Local-energy lower bounds in the singlet M = 0⁻ sector of charges −1, −1, +3 with masses 1, 1, ∞ in a plane

Particles 1, 2 and 3 have charges −1, −1, +3 and masses 1, 1, ∞, and move in a continuous plane, with 1/r potentials. The first two are identical, with spin ½. With ħ = 1,
H = p₁²/2 + p₂²/2 − 3/r₁ − 3/r₂ + 1/r₁₂,
where r₁ and r₂ are measured from particle 3.
The singlet M = 0⁻ sector has angular momentum 0, odd parity under reflection and symmetry in the positions of 1 and 2. It has no s orbitals, so its continuum starts at E∞ = −2, the 2p energy of the pair (1, 3). Bound the bottom E₁ of its spectrum from below without knowing any higher level, with gaps relative to the binding energy B = E∞ − E₁.

Bounds and the final range are rounded outwards (lower ends down, upper ends up). Gaps come from the printed numbers.

Barta's inequality. Every function of the sector is A times a function of r₁, r₂, r₁₂, with A = x₁y₂ − y₁x₂. Exchange symmetry forces a node on r₁ = r₂. Take φ = N exp(−S) with N = A(r₂² − r₁²), which needn't be normalizable. Writing ψ = φf gives ⟨H⟩ = ∫ |φ|² Σᵢ|∇ᵢf|²/(2mᵢ) + ⟨Hφ/φ⟩, so E₁ is at least the infimum of the local energy Hφ/φ = V + Σᵢ(ΔᵢS − |∇ᵢS|² + 2∇ᵢS·∇ᵢN/N)/(2mᵢ), as the kinetic energy annihilates N. The poles of the potential V cancel if S's slope in each distance is exactly that pair's reduced mass times its attraction, divided by ½ (in a plane) plus the order of N's zero where that pair meets, here 1 × 3/1.5 and −0.5 × 1/2.5. That gives S₀ = 2r₁ + 2r₂ − 0.2r₁₂ and, with θᵢ the angle at particle i,
Hφ/φ = −4.04 + 0.4 cos θ₁ + 0.4 cos θ₂ + 4/(r₁ + r₂),
whose last term is positive and vanishes far out. The rest is least on a straight line, since a stationary triangle would need all three cosines' coefficients to share a strict sign. With particle 1, 2 or 3 in the middle it is −4.04, −4.04 or −3.24, so E₁ ≥ −4.04. Dropping the repulsion gives −2.72, which is better. From above, 142 Hylleraas terms give E₁ ≤ −2.395551, which sets the scale B ≈ 0.3956.

Cubic corrections. Take S = S₀ + P/(ℓ² + r₁² + r₂²) with ℓ = 10, where the cubic P leaves those slopes unchanged wherever two particles meet. Hφ/φ is concave in P, so the best P solves a convex problem. Its terms were dropped one at a time, always the one least missed on a sample of triangles. The table admits them in the reverse order, and gives the best bound so far:
term added | E₁ ≥ | gap/B
(r₁³ + r₂³) | −3.359 | 2.4
(r₁ + r₂)(r₁r₂ − r₁₂²) | −3.037 | 1.6
r₁₂² | −2.89 | 1.2
r₁₂³ | −2.673 | 0.70
(r₁² + r₂²) | −2.59 | 0.49
[r₁r₂(r₁ + r₂ − r₁₂) + r₁₂(r₁² + r₂²)/2] | −2.59 | 0.49
With all the terms, ℓ = 0.7 gives −2.887, ℓ = 2 gives −2.789 and ℓ = 6 gives −2.624.

Certificates. Clearing denominators turns Hφ/φ − E into a polynomial of degree 12, and its Bernstein coefficients are checked to be nonnegative on boxes of size and shape that cover all triangles, however large. With P's coefficients rounded, which can cost a little,
P = −1.1(r₁³ + r₂³) proves E₁ ≥ −3.359;
P = 1.6r₁₂² − 1.2(r₁³ + r₂³) − 0.077(r₁ + r₂)(r₁r₂ − r₁₂²) proves E₁ ≥ −2.893;
P = −7.75(r₁² + r₂²) + 2.53r₁₂² − 1.25(r₁³ + r₂³) − 0.168r₁₂³ − 0.265(r₁ + r₂)(r₁r₂ − r₁₂²) proves E₁ ≥ −2.592. On a few triangles, the local energy of S₀ compares as follows with that for the last P, whose three parts use the unrounded slopes:
r₁, r₂, r₁₂ | Hφ/φ for S₀ | S's three slopes | V | terms linear in S | quadratic term | Hφ/φ
3, 6, 3 | −3.60 | 1.52, 0.736, −0.0279 | −1.17 | 0.76 | −1.45 | −1.86
3, 6, 6 | −3.15 | 1.54, 0.728, 0.0816 | −1.33 | 0.85 | −1.54 | −2.02
3, 6, 9 | −2.80 | 1.58, 0.733, 0.129 | −1.39 | 0.86 | −1.84 | −2.37
3, 15, 18 | −3.02 | 2.03, 0.273, 0.0979 | −1.144 | 1.045 | −2.333 | −2.432
6, 30, 30 | −3.50 | 2.10, 0.472, 0.0612 | −0.567 | 0.559 | −2.357 | −2.365
12, 15, 3 | −3.89 | 1.27, 0.850, −0.0858 | −0.12 | 0.02 | −1.21 | −1.31

What holds the cubic bound down at ℓ = 10. The dual optimum (uncertified) is a distribution over the triangles where Hφ/φ is least, here with r₁ ≤ r₂. Each row merges nearby triangles and shows the heaviest:
weight | r₁, r₂, r₁₂
43% | 0.23, 3.31, 3.08 (flat)
41% | 2.36, 2.36, 4.72 (flat)
10% | 65, 266, 292
6% | infinitely large, as 0.04 : 1.00 : 0.96 (flat)
< 1% | all others

Higher degrees. Take S = S₀ + P/(ℓ² + r₁² + r₂²)ⁿ, with P of degree 2n + 1 and ℓ from a coarse scan:
n | coefficients | ℓ | E₁ ≥ | gap/B | seconds
1 | 6 | 10 | −2.59 | 0.49 | 0.3
2 | 23 | 6 | −2.4115 | 0.040 | 2
3 | 55 | 6 | −2.39793 | 0.0060 | 10
4 | 106 | 4 | −2.39592 | 9.3e-4 | 50
So −2.39592 ≤ E₁ ≤ −2.395551. The binding energy lies between 0.395551 and 0.395920.